A Robin wall in a quadratic-plus-quartic potential

(a) A particle on x > 0, with ψ′(0) = −(3/2)ψ(0), has H = −d²/dx² + V with V = 4x⁴ + x²/2 (ħ²/2m = 1). Enclose its lowest energy E₀.
(b) As in (a), with V = 4x⁴ + 4x².
(c) As in (a), with V = 4x⁴ + 9x².

Bounds are rounded outwards (lower ones down, upper ones up). Gaps and percentages come from the rounded numbers as printed.

(a) The energy is ∫(ψ′² + Vψ²) − (3/2)ψ(0)². Completing the square with any W gives ∫((ψ′ + Wψ)² + Uψ²), with U = V + W′ − W², plus a boundary term. The boundary term is (W(0) − 3/2)ψ(0)², so W(0) = 3/2 gives E₀ ≥ inf U.

For W = 3/2, U = 4x⁴ + x²/2 − 9/4, and
  U + 9/4 = 4x⁴ + x²/2 ≥ 0
so E₀ ≥ −9/4 = −2.25.

With W = 3/2 + ax + bx², inf U is largest near a = 0.303 and b = 0.859. For W = 3/2 + 3x/10 + 9x²/10, U = 4x⁴ + x²/2 + 9x/5 + 3/10 − (81x⁴/100 + 27x³/50 + 279x²/100 + 9x/10 + 9/4), and
  U + 39/20 = 319x⁴/100 − 27x³/50 − 229x²/100 + 9x/10 = x(x − 1/2)²(319x/100 + 47/480) + (245/96)x(x − 41/70)² ≥ 0
so E₀ ≥ −39/20 = −1.95.

Upper bound. In this form of the energy a trial state needs no condition at 0. Take ψ = (1 + 3x/2)φ with φ = e^(−3x), so that ψ′/φ = −9x/2 − 3/2. Averaging over the normalized φ², ⟨xⁿ⁺¹⟩/⟨xⁿ⟩ = (n + 1)/6, so ⟨x⟩ = 1/6, ⟨x²⟩ = 1/18, ⟨x³⟩ = 1/36, ⟨x⁴⟩ = 1/54, ⟨x⁵⟩ = 5/324 and ⟨x⁶⟩ = 5/324. Then
  norm = ⟨9x²/4 + 3x + 1⟩ = 1/8 + 1/2 + 1 = 13/8
  kinetic = ⟨81x²/4 + 27x/2 + 9/4⟩ = 9/8 + 9/4 + 9/4 = 45/8
  potential = ⟨9x⁶ + 12x⁵ + 41x⁴/8 + 3x³/2 + x²/2⟩ = 5/36 + 5/27 + 41/432 + 1/24 + 1/36 = 211/432
Also ψ(0)²/∫φ² = 6, so E₀ ≤ (45/8 + 211/432 − 9)/(13/8) = −1247/702 < −1.776.

So −1.950 ≤ E₀ ≤ −1.776, a gap of 44% of the height above the sum of min V and the bare contact level (0.396). Numerically (uncertified) E₀ ≈ −1.8537. On the same scale the lower bounds −2.250 and −1.950 miss it by 100% and 24%, and the upper by 20%.

(b) The boundary term is (W(0) − 3/2)ψ(0)², so W(0) = 3/2 gives E₀ ≥ inf U.

For W = 3/2, U = 4x⁴ + 4x² − 9/4, and
  U + 9/4 = 4x⁴ + 4x² ≥ 0
so E₀ ≥ −9/4 = −2.25.

With W = 3/2 + ax, inf U is largest near a = 0.783. For W = 3/2 + x, U = 4x⁴ + 4x² + 1 − (x² + 3x + 9/4), and
  U + 15/8 = 4x⁴ + 3x² − 3x + 5/8 = 4(x² − 1/8)² + 4(x − 3/8)² ≥ 0
so E₀ ≥ −15/8 = −1.875.

With W = 3/2 + ax + bx², inf U is largest near a = 0.736 and b = 1.18. For W = 3/2 + 11x/15 + 6x²/5, U = 4x⁴ + 4x² + 12x/5 + 11/15 − (36x⁴/25 + 44x³/25 + 931x²/225 + 11x/5 + 9/4), and
  U + 91/60 = 64x⁴/25 − 44x³/25 − 31x²/225 + x/5 = x(x − 1/2)²(64x/25 + 4/5) + x²/45 ≥ 0
so E₀ ≥ −91/60 > −1.517.

Upper bound. Take ψ = (1 + 2x)φ with φ = e^(−10x/3), so that ψ′/φ = −20x/3 − 4/3. Averaging over the normalized φ², ⟨xⁿ⁺¹⟩/⟨xⁿ⟩ = 3(n + 1)/20, so ⟨x⟩ = 3/20, ⟨x²⟩ = 9/200, ⟨x³⟩ = 81/4000, ⟨x⁴⟩ = 243/20000, ⟨x⁵⟩ = 729/80000 and ⟨x⁶⟩ = 6561/800000. Then
  norm = ⟨4x² + 4x + 1⟩ = 9/50 + 3/5 + 1 = 89/50
  kinetic = ⟨400x²/9 + 160x/9 + 16/9⟩ = 2 + 8/3 + 16/9 = 58/9
  potential = ⟨16x⁶ + 16x⁵ + 20x⁴ + 16x³ + 4x²⟩ = 6561/50000 + 729/5000 + 243/1000 + 81/250 + 9/50 = 51201/50000
Also ψ(0)²/∫φ² = 20/3, so E₀ ≤ (58/9 + 51201/50000 − 10)/(89/50) < −1.422.

So −1.517 ≤ E₀ ≤ −1.422, a gap of 12% of the height above the sum of min V and the bare contact level (0.766). Numerically (uncertified) E₀ ≈ −1.4841. On the same scale the lower bounds −2.250, −1.875 and −1.517 miss it by 100%, 51% and 4.3%, and the upper by 8.1%.

(c) The boundary term is (W(0) − 3/2)ψ(0)², so W(0) = 3/2 gives E₀ ≥ inf U.

For W = 3/2, U = 4x⁴ + 9x² − 9/4, and
  U + 9/4 = 4x⁴ + 9x² ≥ 0
so E₀ ≥ −9/4 = −2.25.

With W = 3/2 + ax, inf U is largest near a = 1.37. For W = 3/2 + 3x/2, U = 4x⁴ + 9x² + 3/2 − (9x²/4 + 9x/2 + 9/4), and
  U + 3/2 = 4x⁴ + 27x²/4 − 9x/2 + 3/4 = (27/4)(x − 1/3)² + 4x⁴ ≥ 0
so E₀ ≥ −3/2 = −1.5.

Upper bound. Take ψ = (1 + 3x)φ with φ = e^(−4x), so that ψ′/φ = −12x − 1. Averaging over the normalized φ², ⟨xⁿ⁺¹⟩/⟨xⁿ⟩ = (n + 1)/8, so ⟨x⟩ = 1/8, ⟨x²⟩ = 1/32, ⟨x³⟩ = 3/256, ⟨x⁴⟩ = 3/512, ⟨x⁵⟩ = 15/4096 and ⟨x⁶⟩ = 45/16384. Then
  norm = ⟨9x² + 6x + 1⟩ = 9/32 + 3/4 + 1 = 65/32
  kinetic = ⟨144x² + 24x + 1⟩ = 9/2 + 3 + 1 = 17/2
  potential = ⟨36x⁶ + 24x⁵ + 85x⁴ + 54x³ + 9x²⟩ = 405/4096 + 45/512 + 255/512 + 81/128 + 9/32 = 6549/4096
Also ψ(0)²/∫φ² = 8, so E₀ ≤ (17/2 + 6549/4096 − 12)/(65/32) = −599/640 < −0.93.

So −1.50 ≤ E₀ ≤ −0.93, a gap of 47% of the height above the sum of min V and the bare contact level (1.22). Numerically (uncertified) E₀ ≈ −1.033. On the same scale the lower bounds −2.25 and −1.50 miss it by 100% and 38%, and the upper by 8.4%.